Two-sided bounds on the π ionization energies of maleic anhydride

Maleic anhydride, C₄H₂O₃, is the planar ring O–C(O)–CH–CH–C(O), numbered 1 to 5 in that order, with O6 on C2 and O7 on C5. The ring atoms lie on a circle in the yz plane, with z pointing from its centre to O1 and numbers increasing from +z towards +y, and outside bonds are radial. Its bonds, and their symmetric copies, are O1–C2 = 1.38, C2–C3 = 1.49, C3–C4 = 1.35, C2–O6 = 1.19 and C–H = 1.09 Å. Ĥ is the Coulomb Hamiltonian of 8 π electrons (42 more are frozen) in 7 orbitals: π₁² π₂² π₃² π₄² of Hartree–Fock (RHF) in cc-pVDZ, and the 3 virtual π combinations closest to the STO-3G space. Its rounded integrals define a finite-basis problem, not the continuum one. Energies are in eV, with totals counted from E(RHF) = −377.255 Eh. The Fock levels are π₁ −19.07 (45% on O1), π₂ −15.75 (31% each on O6 and O7), π₃ −13.76 (44% on O1), π₄ −11.93 (39% each on C3 and C4), π₅ 2.63 (22% each on C3 and C4), π₆ 7.63 (30% each on C2 and C5) and π₇ 8.98 (27% each on C3 and C4). Percentages are uncertified weights of orbitals on atoms and, below, of vectors in excitations i → a of the RHF determinant (only the largest are listed).

ψ is the lowest of 254 ¹A₁ states (in C₂v). Bound the vertical ionization energies I₁ ≤ I₂ ≤ …, counted within each symmetry, to ²B₁ and ²A₂ states of C₄H₂O₃⁺ in the same orbitals, with trial spaces of up to n + 1 holes and n particles (1h, 2h1p, …) and sharp floors under higher levels. Bounds are rounded outwards. Widths are taken from the printed bounds; other table entries, intermediate steps and diagnostics use unrounded values.

As exceptions, the intervals for I + ε and comparisons between bounds come from the printed numbers. In the tables, the Ritz value θ₁ is an upper bound, and so is rounded up.

A converged Temple bound fixes ψ's energy at −2.1133. Counted from there, Ritz values θ_j are upper bounds on I_j. Let W be the Gram matrix of their residuals, with W₁₁ = σ₁². Let β_m be level m + 1, rounded down after an untimed diagonalization and proved by a Cholesky factorization, so that I_(m+1) ≥ β_m. If θ_m < β_m, the eigenvalues of the m×m matrix θ_j δ_jk − W_jk/√((β_m − θ_j)(β_m − θ_k)) are lower bounds on I₁ to I_m (Lehmann; Temple for m = 1).

²B₁ has 392 states, beginning with 83% π₄ hole, 79% π₃ hole, 68% π₁ hole and 32% π₂ π₄ → π₅, and β₁ = 12.77, β₂ = 17.44 and β₃ = 19.40. The bare π₄ hole has θ = 11.929 + 2.113, and 22% of its variance is from 2h1p terms; its largest part is 10% π₂ π₃ π₄ → π₅ π₆. At 3h2p, θ₁ = 11.841, θ₂ = 13.000, W₁₁ = 5.066, W₂₂ = 8.179 and |W₁₂| = 1.749. Temple gives I₁ ≥ 11.841 − 5.066/(12.77 − 11.841) ≈ 6.38. For m = 2 the diagonal is 11.841 − 5.066/5.599 = 10.94 and 13.000 − 8.179/4.440 = 11.16, and the coupling 1.749/√(5.599×4.440) = 0.351, so I₁ ≥ 10.67 and I₂ ≥ 11.41.
space | size | ms | θ₁ | σ₁ | I₁ ≥ (m = 1) | I₁ ≥ (m = 2) | I₁ ≥ (m = 3) | I₂ without β₁ | I₃ without β₂
1h | 3 | 1 | 14.05 | 6.76 | – | −22.07 | – | [0.70, 15.88] | ≤ 21.19
2h1p | 25 | 0.9 | 13.30 | 6.29 | – | −0.93 | – | [3.76, 14.69] | ≤ 19.44
3h2p | 123 | 2 | 11.85 | 2.25 | 6.38 | 10.67 | 10.71 | [11.41, 13.00] | [11.95, 17.81]
4h3p | 269 | 7 | 11.76 | 1.49 | 9.56 | 11.35 | 11.45 | [12.21, 12.87] | [15.40, 17.54]
5h4p | 367 | 11 | 11.7070 | 0.267 | 11.6397 | 11.6941 | 11.6974 | [12.749, 12.783] | [17.26, 17.45]
6h5p | 389 | 10 | 11.7059 | 0.0813 | 11.6996 | 11.7046 | 11.7049 | [12.7716, 12.7802] | [17.396, 17.443]
At 4h3p, m = 3 is 7.1 times as tight as Temple.

²A₂ has 392 states, beginning with 70% π₂ hole, 44% π₄² → π₅, 59% π₃ π₄ → π₅ and 16% π₃² → π₅, and β₁ = 17.60, β₂ = 18.84 and β₃ = 20.07. The bare π₂ hole has θ = 15.748 + 2.113, and 31% of its variance is from 2h1p terms; its largest part is 8.1% π₂ π₄² → π₅². At 3h2p, Temple gives I₁ ≥ 14.760 − 3.064²/(17.60 − 14.760) ≈ 11.45.
space | size | ms | θ₁ | σ₁ | I₁ ≥ (m = 1) | I₁ ≥ (m = 2) | I₁ ≥ (m = 3)
1h | 1 | 1 | 17.87 | 6.99 | – | – | –
2h1p | 27 | 1 | 16.00 | 5.87 | −5.49 | – | –
3h2p | 121 | 2 | 14.77 | 3.06 | 11.45 | −43.82 | −111
4h3p | 271 | 5 | 14.51 | 1.46 | 13.81 | 13.91 | 14.00
5h4p | 365 | 14 | 14.466 | 0.499 | 14.385 | 14.407 | 14.417
6h5p | 391 | 17 | 14.4612 | 0.117 | 14.4567 | 14.4580 | 14.4586
At 6h5p, m = 3 is 1.7 times as tight as Temple. At 3h2p, m = 3 is 38 times looser than Temple.

The best bounds, including those from β, compare with Koopmans' theorem (ε is the Fock level, as rounded) as follows, for the distinct tabulated levels enclosed to within 2 eV:
state | largest part | I | width/I | Koopmans' −ε | I + ε
1 ²B₁ | 83% π₄ hole | [11.7049, 11.7059] | 0.0085% | 11.93 | [−0.2251, −0.2241]
2 ²B₁ | 79% π₃ hole | [12.7716, 12.7802] | 0.067% | 13.76 | [−0.9884, −0.9798]
1 ²A₂ | 70% π₂ hole | [14.4586, 14.4612] | 0.018% | 15.75 | [−1.2914, −1.2888]
3 ²B₁ | 68% π₁ hole | [17.44, 17.443] | 0.017% | 19.07 | [−1.630, −1.627]